From D towards DQG, one inequality at a time: carbonyl fluoride (COF₂) with C–F1 at 2.2 Å, (6e, 6o)

The model geometry is planar C2v, with these bond lengths in Å: each C–F 1.32; C–O 1.16. Angle: F1–C–F2 107°. From there C–F1 is set to 2.2 Å, the pieces moving rigidly. H is the Coulomb Hamiltonian of 6 electrons in the 6 natural orbitals of a ¹A′ CASSCF/cc-pVDZ solution, with 13 inner orbitals (11 a′, 2 a″) kept full. This finite model is defined by its integrals in double precision, and its lower bounds say nothing about the continuum.

Orbitals (Cs labels; main atomic weights; outer means beyond the valence shells):
1 (a′): mixed; O 2p 71%, C 2p 17%
2 (a″): π(C–O); O 2p 69%, C 2p 29%
3 (a′): σ(C–F1); F1 2p 62%, C 2p 16%
4 (a′): σ*(C–F1); F1 2p 37%, C 2p 26%, C 2s 21%
5 (a″): π*(C–O); C 2p 61%, O 2p 29%
6 (a′): partly outer

The determinant Φ with occupations |222000⟩ lies at −311.4193 hartree. E is H's lowest singlet eigenvalue, in millihartree (mEh) from there, and −E will be called the correlation energy. Starting from the D lower bound, how much does each short violated inequality of type Q or G buy?

Energy bounds are rounded outwards (lower ones down, upper ones up). The gaps and percentages that follow come from the printed numbers.

⟨H⟩ is linear in the one- and two-electron density matrices (the moments), so its minimum under conditions that every state obeys is a lower bound, here certified in interval arithmetic. The minimizing moments are called the optimum. With annihilators a, occupations n = a†a and their total N, ⟨B†B⟩ ≥ 0 for any linear combination B of monomials aa (D), a†a† (Q) or a†a (G). The moments are spin-invariant, and obey the sum rules ⟨X(N − 6)⟩ = ⟨XS_z⟩ = 0 for X = 1 or a†a.

Full CI (95 ¹A′ functions) gives a state Ψ with the leading weights |222000⟩ 0.808, |220200⟩ 0.148, |202020⟩ 0.015, |112110⟩ 0.0085, |112011⟩ 0.0051, |200220⟩ 0.0026 and occupations 1.970, 1.945, 1.689, 0.323, 0.056, 0.016. Ψ proves E ≤ −177.58 and is numerically exact, so a lower bound's gap to that is its own slack. D gives E ≥ −2569.3, a gap of 1347% of the correlation energy, and DQG gives E ≥ −184.15 (3.7%, in 0.04 s). Each step below finds a few monomials that expose a violation in the last optimum, imposes the condition on all their combinations (a small block of its matrix), and minimizes again. Progress is given as a share of the way from D to DQG. Moments are uncertified, and those of the D optimum include the occupations 2.502, 0.000, 2.484, 0.844, 0.000, 0.170.

Step 1. The optimum violates G on orbitals 1 [mixed] and 3 [σ(C–F1)]. For B = a†₁↑a₃↓, B†B = (1−n₁↑)n₃↓ = n₃↓ − n₁↑n₃↓ has the mean 0.012 in Ψ, but −1.561 in that optimum. Then E ≥ −2437.6, up by 131.7, and 5.5% of the way.

Step 2. The optimum violates Q on orbital 3 [σ(C–F1)]. For B = a†₃↑a†₃↓, B†B = (1−n₃↑)(1−n₃↓) = 1 − n₃↑ − n₃↓ + n₃↑n₃↓ has the mean 0.153 in Ψ, but −1.162 in that optimum. Then E ≥ −2211.6, up by 226.0, and 15% of the way.

Step 3. The optimum violates G on orbitals 1 [mixed] and 4 [σ*(C–F1)]. For B = a†₄↑a₁↓, B†B = n₁↓(1−n₄↑) = n₁↓ − n₁↓n₄↑ has the mean 0.828 in Ψ, but −0.701 in that optimum. Then E ≥ −2142.1, up by 69.5, and 18% of the way.

Step 4. The optimum violates G on orbitals 1 [mixed], 3 [σ(C–F1)] and 4 [σ*(C–F1)]. Take B₁ = a†₄↑a₁↓ and B₂ = a†₃↑a₁↓.
rounded mean of | Ψ | after step 3
B₁†B₁ = n₁↓(1−n₄↑) = n₁↓ − n₁↓n₄↑ | 0.828 | 0.000
B₂†B₂ = n₁↓(1−n₃↑) = n₁↓ − n₁↓n₃↑ | 0.153 | −0.226
B₁†B₂ = −n₁↓a†₃↑a₄↑ | −0.002 | −0.641
The last column's −0.226 for B₂ is already impossible, and the cross term makes it worse. For B = B₁ + B₂, ⟨B†B⟩ = 0.000 − 0.226 − 2×0.641 = −1.508, against 0.977 in Ψ. Then E ≥ −2059.2, up by 82.9, and 21% of the way.

Step 5. The optimum violates Q on orbital 2 [π(C–O)]. For B = a†₂↑a†₂↓, B†B = (1−n₂↑)(1−n₂↓) = 1 − n₂↑ − n₂↓ + n₂↑n₂↓ has the mean 0.018 in Ψ, but −1.359 in that optimum. Then E ≥ −2008.4, up by 50.8, and 24% of the way.

Step 6. The optimum violates G on orbitals 1 [mixed] and 3 [σ(C–F1)]. Take B₁ = a†₃↑a₁↓ and B₂ = a†₁↑a₁↓.
rounded mean of | Ψ | after step 5
B₁†B₁ = n₁↓(1−n₃↑) = n₁↓ − n₁↓n₃↑ | 0.153 | 0.096
B₂†B₂ = (1−n₁↑)n₁↓ = n₁↓ − n₁↑n₁↓ | 0.009 | −0.175
B₁†B₂ = −n₁↓a†₁↑a₃↑ | 0.001 | −0.605
The last column's −0.175 for B₂ is already impossible, and the cross term makes it worse. For B = B₁ + B₂, ⟨B†B⟩ = 0.096 − 0.175 − 2×0.605 = −1.289, against 0.164 in Ψ. Then E ≥ −1942.2, up by 66.2, and 26% of the way.

Step 7. The optimum violates G on orbitals 1 [mixed] and 4 [σ*(C–F1)]. Take B₁ = a†₄↑a₁↓ and B₂ = a†₁↑a₁↓.
rounded mean of | Ψ | after step 6
B₁†B₁ = n₁↓(1−n₄↑) = n₁↓ − n₁↓n₄↑ | 0.828 | 0.048
B₂†B₂ = (1−n₁↑)n₁↓ = n₁↓ − n₁↑n₁↓ | 0.009 | 0.032
B₁†B₂ = −n₁↓a†₁↑a₄↑ | 0.000 | 0.532
In the last column the cross term's size exceeds the Cauchy–Schwarz limit √(0.048×0.032) = 0.039. For B = B₁ − B₂, ⟨B†B⟩ = 0.048 + 0.032 − 2×0.532 = −0.984, against 0.837 in Ψ. Then E ≥ −1889.8, up by 52.4, and 28% of the way.

Step 8. The optimum violates Q on orbitals 1 [mixed] and 3 [σ(C–F1)]. Take B₁ = a†₁↑a†₃↓ and B₂ = a†₃↑a†₃↓.
rounded mean of | Ψ | after step 7
B₁†B₁ = (1−n₁↑)(1−n₃↓) = 1 − n₁↑ − n₃↓ + n₁↑n₃↓ | 0.002 | 0.025
B₂†B₂ = (1−n₃↑)(1−n₃↓) = 1 − n₃↑ − n₃↓ + n₃↑n₃↓ | 0.153 | 0.000
B₁†B₂ = −(1 − n₃↓)a†₃↑a₁↑ | 0.002 | −0.478
In the last column B₂ has a mean square of about zero, which by Cauchy–Schwarz leaves no room for such a cross term. For B = B₁ + B₂, ⟨B†B⟩ = 0.025 + 0.000 − 2×0.478 = −0.931, against 0.159 in Ψ. Then E ≥ −1820.7, up by 69.1, and 31% of the way.

Step 9. The optimum violates Q on orbitals 3 [σ(C–F1)] and 4 [σ*(C–F1)]. For B = a†₃↑a†₄↑, B†B = (1−n₃↑)(1−n₄↑) = 1 − n₃↑ − n₄↑ + n₃↑n₄↑ has the mean 0.002 in Ψ, but −0.317 in that optimum. Then E ≥ −1775.7, up by 45.0, and 33% of the way.

Step 10. The optimum violates G on orbitals 1 [mixed], 2 [π(C–O)] and 4 [σ*(C–F1)]. Take B₁ = a†₄↑a₂↓ and B₂ = a†₁↑a₂↓.
rounded mean of | Ψ | after step 9
B₁†B₁ = n₂↓(1−n₄↑) = n₂↓ − n₂↓n₄↑ | 0.818 | 0.110
B₂†B₂ = (1−n₁↑)n₂↓ = n₂↓ − n₁↑n₂↓ | 0.009 | −0.046
B₁†B₂ = −n₂↓a†₁↑a₄↑ | 0.002 | 0.474
The last column's −0.046 for B₂ is already impossible, and the cross term makes it worse. For B = B₁ − B₂, ⟨B†B⟩ = 0.110 − 0.046 − 2×0.474 = −0.884, against 0.823 in Ψ. Then E ≥ −1756.2, up by 19.5, and 34% of the way.

Some later steps, taken in the same way:
step | type | the block's lowest eigenvalue | E ≥ | of the way | gap over −E
15 | G | −0.24 | −1651.6 | 38% | 830%
20 | Q | −0.22 | −1495.2 | 45% | 742%
30 | Q | −0.14 | −1269.5 | 54% | 615%
40 | Q | −0.13 | −1141.2 | 60% | 543%

At step 10, withdrawing the block of step 1, 2, 3, 4, 5, 6, 7, 8, 9 or 10 would cost under 0.1, under 0.1, under 0.1, 142.5, 59.7, 5.7, 73.9, 78.5, 22.8 or 19.5 mEh. After step 40, the whole matrices still have an eigenvalue of −0.57 in Q and −2.0 in G.